A quantum dot of 23 unit cubes in four layers

Layer 1:
· · · · ·
· · · · ·
A B C · ·
D E · · ·
· · · · ·

Layer 2:
· F G · ·
H I J · ·
K L M · ·
N · · · ·
O · · · ·

Layer 3:
· · P Q ·
· R S T U
· · · · ·
· · · · ·
· · · · ·

Layer 4:
· · · · ·
· · · V W
· · · · ·
· · · · ·
· · · · ·

Layers are stacked along z, with x to the right and y up the page. Bound the lowest eigenvalue λ of the continuum −∇² in the union of A to W, with ψ = 0 on its surface. Which shared faces matter most to the lower bound?

Bounds are rounded outwards (lower ones down, upper ones up). Gaps and losses come from the printed bounds.

Enlarging the dot lowers λ, so the enclosing 5×5×4 box gives λ ≥ π²(1/25 + 1/25 + 1/16) ≥ 1.406. The ball of the same volume 23, with a radius just under 1.7642, lies lower too (Faber–Krahn), so λ ≥ π²/1.7642² ≥ 3.171. Along a wall-to-wall chord of length ℓ, the kinetic energy is at least π²/ℓ² per unit probability. Summed over the axis-parallel chords through a point, 1/ℓ² is 1/16 + 1/9 + 1/4 = 61/144 in K; 1/9 + 1/9 + 1/4 = 17/36 in I, J, L and M; 1/16 + 1/4 + 1/4 = 9/16 in S and T; 1/9 + 1/4 + 1/4 = 11/18 in A, B and G; 1/4 + 1/4 + 1/4 = 3/4 in D and P; 1/16 + 1/9 + 1 = 169/144 in H; and no less in C, E, F, N, O, Q, R, U, V and W. So λ ≥ 61π²/144 ≥ 4.180.

A plane section, which costs at least its own lowest level (certified separately), can replace two of the chords. Each cube then pays for its section and for the chord normal to it.

normal | sections and their lower bounds | a cheapest cube | λ ≥
x | ADHKNO 4.48; CGJMPS 4.66; BEFILR 7.53; QTV 9.58; UW 12.33 | S: 4.66 + π²/16 | 5.27
y | ABCKLM 3.56; HIJRSTUVW 4.36; FGPQ 8.58; DEN 9.58; O 19.73 | K: 3.56 + π²/16 | 4.17
z | FGHIJKLMNO 2.68; PQRSTU 4.48; ABCDE 4.69; VW 12.33 | G: 2.68 + π²/4 | 5.14

The inscribed 3×1×2 box ABCKLM gives λ ≤ 49π²/36 ≤ 13.44. A better trial state mixes the normalized ground states of four boxes, each extended by zero: u₁ on FGIJLM (2×3×1, level 13.44), u₂ on GJPS (1×2×2, level 14.81), u₃ on IJRS (2×1×2, level 14.81) and u₄ on PQST (2×2×1, level 14.81). Where they overlap, (∫uᵢuⱼ, ∫∇uᵢ·∇uⱼ) is (0.291, 1.77) for u₁u₂; (0.429, 2.60) for u₁u₃; (0.360, 2.67) for u₂u₃ and u₂u₄; (0.114, 0.283) for u₃u₄. These are rounded to the safe side, and ψ = 10u₁ + 7u₂ + 8u₃ + 4u₄ has ∫ψ² ≥ 406.156 and ∫|∇ψ|² ≤ 4384.962, so λ ≤ 10.80.

Hersch's method gives each shared face its own number p, and adds p∫ψ² over that face to the energy on one side and −p∫ψ² on the other, which changes nothing in total. Each cube then separates into intervals with these Robin coefficients at their ends (∞ at walls), and λ is at least the lowest cube's level. The table gives each interval's two coefficients and its ground state, with rounded constants and coordinates measured within the cube, and adds up the exact levels, each rounded down.

cube | x ends: ground state | y | z | level ≥
A | (∞, −0.2): sin(1.43x) | (1, ∞): sin(2.03(1−y)) | (∞, −0.6): sin(1.05z) | 2.05 + 4.11 + 1.10 = 7.26
B | (0.2, 1.1): cos(1.02x − 0.19) | (2.1, ∞): sin(2.31(1−y)) | (∞, −0.7): sin(0.921z) | 1.03 + 5.33 + 0.84 = 7.20
C | (−1.1, ∞): sinh(0.553(1−x)) | (∞, ∞): sin(πy) | (∞, −1.7): sinh(1.55z) | −0.31 + 9.86 − 2.42 = 7.13
D | (∞, 0.3): sin(1.74x) | (∞, −1): y | (∞, 1): sin(2.03z) | 3.03 + 4.11 = 7.14
E | (−0.3, ∞): sin(1.35(1−x)) | (∞, −2.1): sinh(2.03y) | (∞, ∞): sin(πz) | 1.82 − 4.12 + 9.86 = 7.56
F | (∞, −1): x | (−1.7, ∞): sinh(1.55(1−y)) | (∞, ∞): sin(πz) | −2.42 + 9.86 = 7.44
G | (1, ∞): sin(2.03(1−x)) | (−0.8, ∞): sin(0.759(1−y)) | (∞, 0): sin(πz/2) | 4.11 + 0.57 + 2.46 = 7.14
H | (∞, −1.7): sinh(1.55x) | (−1, ∞): (1−y) | (∞, ∞): sin(πz) | −2.42 + 9.86 = 7.44
I | (1.7, 0): cos(1.03(1−x)) | (−0.1, 1.7): sin(0.955(1−y) + 0.51) | (∞, 2): sin(2.29z) | 1.05 + 0.91 + 5.23 = 7.19
J | (0, ∞): cos(πx/2) | (0.7, 0.8): cos(1.15y − 0.55) | (∞, 0.5): sin(1.84z) | 2.46 + 1.32 + 3.37 = 7.15
K | (∞, −0.4): sin(1.26x) | (1.6, 1): cos(1.44y − 0.84) | (0.6, ∞): sin(1.88(1−z)) | 1.59 + 2.08 + 3.53 = 7.20
L | (0.4, 0.5): cos(0.914x − 0.41) | (∞, 0.1): sin(1.63y) | (0.7, ∞): sin(1.92(1−z)) | 0.83 + 2.66 + 3.68 = 7.17
M | (−0.5, ∞): sin(1.17(1−x)) | (∞, −0.7): sin(0.921y) | (1.7, ∞): sin(2.22(1−z)) | 1.35 + 0.84 + 4.94 = 7.13
N | (∞, ∞): sin(πx) | (3.5, −1.6): sinh(1.54y + 0.47) | (−1, ∞): (1−z) | 9.86 − 2.39 = 7.47
O | (∞, ∞): sin(πx) | (∞, −3.5): sinh(3.49y) | (∞, ∞): sin(πz) | 9.86 − 12.21 + 9.86 = 7.51
P | (∞, 2): sin(2.29x) | (−1.1, ∞): sinh(0.553(1−y)) | (0, ∞): cos(πz/2) | 5.23 − 0.31 + 2.46 = 7.38
Q | (−2, ∞): sinh(1.92(1−x)) | (−0.6, ∞): sin(1.05(1−y)) | (∞, ∞): sin(πz) | −3.67 + 1.10 + 9.86 = 7.29
R | (∞, −0.5): sin(1.17x) | (∞, ∞): sin(πy) | (−2, ∞): sinh(1.92(1−z)) | 1.35 + 9.86 − 3.67 = 7.54
S | (0.5, 1.5): cos(1.25x − 0.38) | (∞, 1.1): sin(2.06y) | (−0.5, ∞): sin(1.17(1−z)) | 1.57 + 4.24 + 1.35 = 7.16
T | (−1.5, 2.3): sinh(1.46(1−x) + 0.75) | (∞, 0.6): sin(1.88y) | (∞, 2.8): sin(2.43z) | −2.15 + 3.53 + 5.89 = 7.27
U | (−2.3, ∞): sinh(2.25(1−x)) | (∞, ∞): sin(πy) | (∞, 0): sin(πz/2) | −5.06 + 9.86 + 2.46 = 7.26
V | (∞, 2.3): sin(2.35x) | (∞, ∞): sin(πy) | (−2.8, ∞): sinh(2.78(1−z)) | 5.50 + 9.86 − 7.72 = 7.64
W | (−2.3, ∞): sinh(2.25(1−x)) | (∞, ∞): sin(πy) | (0, ∞): cos(πz/2) | −5.06 + 9.86 + 2.46 = 7.26

Hence λ ≥ 7.13, set by C and M, which beats the planes' 5.27. Subdividing tightens this. Each row below uses the optimal p on its grid for the lower bound, and Rayleigh–Ritz with piecewise triquadratic functions for the upper one. Graded parts grow as 1:3:5 from both ends.

parts per side | numbers p | functions | lower | upper | gap/upper | time
1 | 33 | 67 | 7.23 | 9.08 | 20% | 10 ms
2 equal | 408 | 951 | 7.89 | 8.89 | 11% | 70 ms
4 equal | 3840 | 9583 | 8.33 | 8.80 | 5.3% | 0.9 s
4 graded | 3840 | 9583 | 8.43 | 8.77 | 3.9% | 1.1 s
6 graded | 13608 | 34727 | 8.58 | 8.76 | 2.1% | 9.9 s

The undivided cubes give 7.235 with optimal p. Here one face at a time is held at p = 0, a plain Neumann cut, and the others are re-optimized.

face | size of its best p | λ ≥ | loss
I–R | 2.06 | 6.584 | 0.651
B–E | 2.19 | 6.931 | 0.304
H–I | 1.77 | 7.037 | 0.198
F–I | 1.74 | 7.044 | 0.191
P–S | 1.14 | 7.082 | 0.153
B–L | 0.77 | 7.084 | 0.151
P–Q | 1.99 | 7.112 | 0.123
C–M | 1.62 | 7.121 | 0.114
S–T | 1.55 | 7.124 | 0.111
K–N | 1.69 | 7.154 | 0.081
T–V | 2.87 | 7.157 | 0.078
J–S | 0.52 | 7.158 | 0.077
G–J | 0.79 | 7.171 | 0.064
B–C | 1.18 | 7.181 | 0.054

No other face costs more than the last row. The largest p, 3.54 at N–O, isn't the most needed: its two cubes hold 0.6% of the best trial state, and those of I–R hold 24%.